Closed walks for free fermions on a ring of seven sites

Each site has one fermion mode, and the number of particles is free. Enclose the lowest eigenvalue E₀ of
  (a) H = (−c₁†c₂ − c₁†c₇ − c₂†c₃ − c₃†c₄ − c₄†c₅ − c₅†c₆ − c₆†c₇ + h.c.)
  (b) H = (−c₁†c₂ − c₁†c₇ − c₂†c₃ − c₃†c₄ − c₄†c₅ − c₅†c₆ − c₆†c₇ + h.c.) + c₁†c₁ + c₂†c₂ + c₃†c₃ + c₄†c₄ + c₅†c₅ + c₆†c₆ + c₇†c₇

Bounds, including intermediate ones, are rounded outwards (lower ones down, upper ones up). Percentages come from the rounded numbers as printed.

(a) Let T be the one-particle matrix. Filling its negative levels gives E₀ = (tr T − S)/2, with S = tr |T|. S is bounded through the traces of powers of T, which are sums over closed walks. Here tr T = 0. Applied to each site's unit vector, T, T² and T³ give
  site 1 (and 2, 3, 4, 5, 6, 7, in another order): (0, −1, 0, 0, 0, 0, −1), (2, 0, 1, 0, 0, 1, 0), (0, −3, 0, −1, −1, 0, −3)
Their squared norms add up to tr T² = 7·2 = 14, tr T⁴ = 7·6 = 42 and tr T⁶ = 7·20 = 140. By Hölder's inequality, √((tr T²)³/tr T⁴) ≤ S ≤ √(n tr T²) for n sites. That is √(14³/42) ≤ S ≤ √(7·14), or 8.0829 ≤ S ≤ 9.8995.

By the rows' sums of absolute values, every level has a size x between 0 and 2. Sum over the levels a polynomial that is nonnegative there, and whose only odd power is x:
  (x − 1)²(2 − x)(x + 4) = −x⁴ + 11x² − 18x + 8, so S ≤ (−42 + 11·14 + 8·7)/18 = 28/3 ≤ 9.3334
  (x² − 3x + 2)²(x² + 6x + 11) = x⁶ − 12x⁴ + 75x² − 108x + 44, so S ≤ (140 − 12·42 + 75·14 + 44·7)/108 = 497/54 ≤ 9.2038
  x(2x − 3)²(2 − x)(20x² + 100x + 147) = −80x⁶ + 752x⁴ − 3051x² + 2646x, so S ≥ (80·140 − 752·42 + 3051·14)/2646 = 1595/189 ≥ 8.4391
Finally, E₀ = −S/2.

Hence −4.6019 ≤ E₀ ≤ −4.2195, a gap of 9.1% of the upper bound's depth below the spectrum's mean (at 0). Numerically (uncertified) E₀ ≈ −4.4940, so the upper bound has 72% of the slack.

(b) Here tr T = 7. Applied to each site's unit vector, T, T² and T³ give
  site 1 (and 2, 3, 4, 5, 6, 7): (1, −1, 0, 0, 0, 0, −1), (3, −2, 1, 0, 0, 1, −2), (7, −6, 3, −1, −1, 3, −6)
So tr T² = 7·3 = 21, tr T⁴ = 7·19 = 133 and tr T⁶ = 7·141 = 987. By Hölder's inequality, √(21³/133) ≤ S ≤ √(7·21), or 8.3445 ≤ S ≤ 12.1244.

Now x ≤ 3:
  (x − 1)²(3 − x)(x + 5) = −x⁴ + 18x² − 32x + 15, so S ≤ (−133 + 18·21 + 15·7)/32 = 175/16 = 10.9375
  (x² − 4x + 3)²(x² + 8x + 19) = x⁶ − 23x⁴ + 235x² − 384x + 171, so S ≤ (987 − 23·133 + 235·21 + 171·7)/384 = 1015/96 ≤ 10.5730
  x(x − 2)²(3 − x)(7x² + 49x + 100) = −7x⁶ + 131x⁴ − 1012x² + 1200x, so S ≥ (7·987 − 131·133 + 1012·21)/1200 = 5369/600 ≥ 8.9483
Finally, E₀ = (7 − S)/2.

Hence −1.7865 ≤ E₀ ≤ −0.9741, a gap of 18% of the upper bound's depth below the spectrum's mean (at 7/2). Numerically E₀ ≈ −1.4940, so the upper bound has 64% of the slack.